Particular solutions in a convex pentagon

The vertices are A(0, 0), B(4, 0), C(6, 2), D(5, 5) and E(0, 1), anticlockwise. Enclose the lowest eigenvalues of the continuum −∇² with hard walls.

Bounds are rounded outwards (lower ones down, upper ones up), and the relative error ε is rounded up.

In polar coordinates about a corner, with θ = 0 on the next side and continuous across the polygon, write [ν] = J_ν(1.2r) sin νθ. If ν is a multiple of 180°/angle, this vanishes on both adjacent sides. The sum u of the terms below solves −∇²u = 1.2²u exactly, and is fitted to be small on the walls. Every fit starts from an accurate finite-element estimate of the level.

corner | angle | terms | r, θ at (3.5, 2) | value there
A | 90° | −0.79[2] − 8.53[4] | 4.031, 29.7° | −2.912
B | 135° | 1.47[4/3] − 1.84[8/3] + 1.06[4] + 1.08[16/3] | 2.062, 59.0° | 0.497
C | 116.57° | 3.08[1.544] − 1.81[3.088] + 5.04[4.633] | 2.500, 71.6° | 1.579
D | 69.78° | −1.28[2.580] − 4.65[5.159] | 3.354, 24.8° | −0.939
E | 128.66° | −0.02[1.399] − 2.42[2.798] + 6.9[4.197] + 2.43[5.596] | 3.640, 105.9° | 2.779

side | u at its midpoint, corner by corner | proved bound on its size along the side
AB | 1.8819 − 1.3336 − 0.5541 = −0.0058 | 0.014
BC | −1.9893 + 0.6806 + 1.3172 = 0.0085 | 0.020
CD | 0.5165 − 0.1443 − 0.3651 = 0.0071 | 0.018
DE | 0.9928 + 0.0452 − 1.0409 = −0.0029 | 0.0086
EA | 0.2162 + 0.0244 − 0.2366 = 0.0040 | 0.0047

On the disc of radius 1.4 about (3.5, 2), the angular mean of u is 1.004 J₀(1.2r), whose square integrates to 1.004²π×1.4²(J₀² + J₁²), with J₀ = 0.410 and J₁ = 0.577 at the rim. So ‖u‖ ≥ 1.76. Then ε = (wall maximum)√area/‖u‖ ≤ 0.020√16.5/1.76 ≤ 0.047, and Moler–Payne puts a level between 1.2²/(1 ± ε), in [1.37, 1.52]. It is λ₁, since finite elements prove λ₂ ≥ 2.60. Longer sums, with the wavenumber refitted, give:

terms | relative error ε | lower | upper | time
16 | 0.020 | 1.407 | 1.465 | 0.1 s
24 | 0.0015 | 1.4339 | 1.4384 | 0.2 s
32 | 3.3×10⁻⁵ | 1.436092 | 1.436188 | 0.3 s
40 | 4.5×10⁻⁶ | 1.436133 | 1.436147 | 0.3 s
48 | 4.9×10⁻⁷ | 1.4361395 | 1.4361410 | 0.3 s

With one corner left out and all 32 terms placed at the others, ε is 0.028 without B (ν = 4/3), 0.011 without C (ν = 1.544), 0.0033 without E (ν = 1.399), 0.00038 without D (ν = 2.580) and 6.3×10⁻⁵ without A (ν = 2).

Higher levels are enclosed in the same way, and numbered by finite-element bounds on their neighbours.

level | the one before ≤ | the next ≥ | ε, 48 terms | enclosure
2 | 1.44 | 3.95 | 4.3×10⁻⁶ | 2.624081 to 2.624105
3 | 2.63 | 4.64 | 1.2×10⁻⁵ | 4.003456 to 4.003553
4 | 4.01 | 5.59 | 1.4×10⁻⁵ | 4.71350 to 4.71364